A one-dimensional cluster ABC with contact forces

The real line holds one particle A of mass 1, one particle B of mass 2 and one particle C of mass 3. H = Σpᵢ²/2mᵢ + Σgᵢⱼδ(xᵢ − xⱼ) over three pairs (ħ = 1), where g(AB) = −2, g(AC) = −2 and g(BC) = −1. Is ABC stable, and where is the bottom E of its spectrum?

Decimal bounds, including those on the margin of stability, are rounded outwards (lower ones down, upper ones up). Percentages come from the printed bounds.

A pair of reduced mass μ has the cusp exp(−κ|x|), with κ = −μg: κ(AB) = 2 × 2/3 = 4/3, κ(AC) = 2 × 3/4 = 3/2 and κ(BC) = 1 × 6/5 = 6/5. So AB is bound at −½ × 4/3 × 2 = −4/3, AC is bound at −½ × 3/2 × 2 = −3/2 and BC is bound at −½ × 6/5 × 1 = −3/5.

Hall–Post: the internal kinetic energy is the sum of the pairs' relative ones with weights (mᵢ + mⱼ)/6, and each weight divides that pair's energy. That gives E ≥ −(4/3)/(1/2) − (3/2)/(2/3) − (3/5)/(5/6) = −1691/300 ≥ −5.6367.

Barta: E is at least the least Hψ/ψ of any positive ψ. The product ψ of the three cusps cancels every δ, and decays in each gap at the rate a = Σκ of the pairs spanning it. With vᵢ = −∂ᵢ ln ψ/mᵢ, the three orderings up to reflection have
ordering | a | v | Hψ/ψ = −Σ½mv² | probability
ABC | 17/6, 27/10 | −17/6, 1/15, 9/10 | −289/72 − 1/225 − 243/200 = −157/30 | 38/121
ACB | 17/6, 38/15 | −17/6, 1/10, 19/15 | −289/72 − 3/200 − 361/225 = −169/30 | 81/242
BAC | 38/15, 27/10 | −19/15, −1/6, 9/10 | −361/225 − 1/72 − 243/200 = −17/6 | 85/242
The least value, in ACB, proves E ≥ −169/30 ≥ −5.6334. The probabilities go as 1/Πa, and averaging gives E ≤ −1493/330 ≤ −4.5242.

The v need not be a gradient. Squaring ∂ᵢ + mᵢvᵢ proves E ≥ −max Σ½mv² whenever the separation speeds of two neighbours, before and after their exchange, add up to at least −2g: 4 for AB, 4 for AC and 2 for BC. The optimum rounds to this, with v reversed and negated in mirror images.
ordering | v | Σ½mv²
ABC | −2.63, 0, 0.88 | 4.62005
ACB | −2.54, 0.06, 1.18 | 4.6236
BAC | −1.61, −0.24, 1.16 | 4.6393
In ACB, for instance, AC has 2.6 + 1.4 = 4 with CAB and CB has 1.12 + 0.88 = 2 with ABC. Hence E ≥ −4.6393.

For an upper bound, let the rate in a gap depend freely on the two groups that it separates: a = 2.7 for A–BC, 2.7 for B–AC and 2.9 for C–AB.
ordering | probability | v | Σ½mv² | contacts Σga
ABC | 0.3253 | −2.7, −0.1, 29/30 | 5.057 | −5.4 − 2.9 = −8.3
ACB | 0.3494 | −2.7, 0, 1.35 | 5.468 | −5.4 − 2.7 = −8.1
BAC | 0.3253 | −1.35, −0.2, 29/30 | 3.244 | −5.4 − 5.8 = −11.2
The unrounded entries give E ≤ −4.5628, and sums of 3, 8 and 24 such functions give −4.5733, −4.5818 and −4.5833 (0.31 s).

Against E ≤ −4.5833, relative gaps are 23% for Hall–Post, 23% for Barta and 0.95% for the unrounded v, whose bound is −4.6268 (5 ms). Uncertified, the optimum's multipliers (and the trial state) give probability 0.380 (0.362) to ACB, 0.341 (0.329) to ABC and 0.279 (0.309) to BAC, while ⟨δ⟩ is 1.80 (1.76) for AB, 1.93 (1.89) for AC and 1.80 (1.87) for BC.

Thresholds are −3/2 for B + AC, −4/3 for C + AB and −3/5 for A + BC. So ABC is stable, by at least 3.0833 and at most 3.1268, against B + AC.